Barta bounds for the 3dσ level of PN²¹⁺ at R = 0.25

An electron in ℝ³ has H = −½Δ − 15/r_A − 7/r_B in atomic units, with A and B fixed 0.25 apart. With ξ = (r_A+r_B)/0.25 and η = (r_B−r_A)/0.25, 3dσ is f(ξ)g(η), where f has no node and g has 2 nodes. We enclose its energy E without any integral.

Bounds are rounded outwards (lower ones down, upper ones up). Gaps come from the printed bounds.

For E = −32p², 2r_Ar_B(H−E) acts on fg as the sum of
X = −(ξ²−1)∂² − 2ξ∂ + p²(ξ²−1) − 5.5ξ and Y = −(1−η²)∂² + 2η∂ + p²(1−η²) − 2η.
X's lowest eigenvalue α and Y's third β grow with p and cancel at 3dσ, so α + β ≥ 0 at some p proves E ≥ −32p². Barta's inequality, applied between the nodes, keeps them within the ranges of Xf/f and Yg/g for trial functions with the right numbers of nodes. These ratios have poles unless Xf and Yg vanish at the nodes.

From below, take p = 0.975, t = (ξ−1)/(ξ+1) in [0,1), and f = (ξ+1)^(1.821) e^(−0.975ξ)h(t). Then Xf/f has the term (1.95×2.821 − 5.5)ξ ≥ 0.00095, and the rest is −5.3720 − 3.3160t − [t(1−t)²h″ + (1 − 2.258t − 2.642t²)h′]/h. Put h = exp(∫v dt) with v = 0.771. That makes the rest
−6.1430 − 2.1696t + 3.2259t² − 0.5944t³,
whose turning and end values are −6.1430 at t = 0, −6.5342 at 0.38 and −5.6811 at 1. Adding the ξ term's 0.00095, α ≥ −6.534.
Put g = (η+0.467)(η−0.683)exp(∫v dη) with v = ℓ + (η+0.467)(η−0.683)(−0.01 − 0.001η), where ℓ ≈ 0.3285 + 0.1203η has the least degree that makes Yg vanish at −0.467 and 0.683. Then Yg/g = 0.9506 − 2η − 0.9506η² − (1−η²)(0.2328 + 0.0619η + 0.0056η² − 0.0031η³ − 0.0001η⁴ + (2×10⁻⁵)η⁵ + (1×10⁻⁶)η⁶) + 2η(0.3317 + 0.1228η − 0.0098η² − 0.001η³) − (−5.8211 − 1.4055η − 0.4894η² + 0.0396η³ + 0.004η⁴), the last bracket coming from differentiating the factor (η+0.467)(η−0.683). That is
6.5390 + 0.0069η + 0.0115η² + 0.0058η³ − 0.0003η⁴ − 0.0031η⁵ − 0.0002η⁶ + (2×10⁻⁵)η⁷ + (1×10⁻⁶)η⁸,
whose turning and end values are 6.5404 at η = −1, 6.5377 at −0.41 and 6.5598 at 1. So β ≥ 6.537, α + β ≥ 0.003, and E ≥ −32(0.975)² ≥ −30.42. Here and below, coefficients are shown rounded, but each step and value uses the exact ones.

From above, take p = 0.9, and f = (ξ+1)^(2.05) e^(−0.9ξ)h(t). Then Xf/f has the term (1.8×3.05 − 5.5)ξ ≤ −0.01, and the rest is −5.74 − 4.203t − [t(1−t)²h″ + (1 − 1.5t − 3.1t²)h′]/h. Put h = exp(∫v dt) with v = 0.9. That makes the rest
−6.64 − 3.663t + 4.41t² − 0.81t³,
whose turning and end values are −6.640 at t = 0, −7.472 at 0.48 and −6.703 at 1. Adding the ξ term's −0.01, α ≤ −6.65.
Put g = (η+0.46)(η−0.68)exp(∫v dη) with v ≈ 0.332 + 0.082η, which makes Yg vanish at −0.46 and 0.68. Then Yg/g = 0.81 − 2η − 0.81η² − (1−η²)(0.192 + 0.055η + 0.007η²) + 2η(0.332 + 0.082η) − (−5.927 − 1.363η − 0.330η²)
= 6.545 − 0.029η − 0.130η² + 0.055η³ + 0.007η⁴,
whose turning and end values are 6.396 at η = −1, 6.546 at −0.10 and 6.448 at 1. So β ≤ 6.55, α + β ≤ −0.1, and E ≤ −32(0.9)² ≤ −25.9.

At p = 0.975, α's floor −6.534 becomes −8.69 without the coefficient 0.771. At p = 0.975, β's floor 6.537 becomes 5.98 with the node −0.467 at −0.517, 5.79 with the node −0.467 at −0.417, 4.98 with the node 0.683 at 0.633, 5.44 with the node 0.683 at 0.733, 6.522 without the coefficient −0.01 and 6.536 without the coefficient −0.001. Without (ξ+1)^(1.821), Xf/f would fall like −3.55ξ and give no bound.

Tuning p, the nodes and the polynomials in the two exponents, of the listed degrees in t and η, gives these bounds on E. It starts from a fit to the finite-difference results below. The slack is how far the floors lie under α and β at the true p.
degrees | lower | upper | gap/(−E) | slack under α, β | time
0, 2 | −41.3 | −19.9 | 71% | 2, 0.02 | 80 ms
0, 3 | −41.1 | −20.0 | 70% | 2, 0.001 | 0.1 s
1, 4 | −30.4 | −27.0 | 11% | 0.08, 0.0001 | 0.1 s
1, 5 | −30.4 | −27.0 | 11% | 0.08, 1×10⁻⁶ | 0.1 s
2, 6 | −30.09 | −29.80 | 0.97% | 0.03, <10⁻⁶ | 0.1 s
3, 8 | −29.952 | −29.895 | 0.19% | 0.002, <10⁻⁶ | 0.2 s
4, 10 | −29.9428 | −29.9354 | 0.025% | 0.0008, <10⁻⁶ | 0.2 s

Finite differences, uncertified, give E ≈ −29.9384 and α = −β ≈ −6.537, with g vanishing at η ≈ −0.467 and 0.682.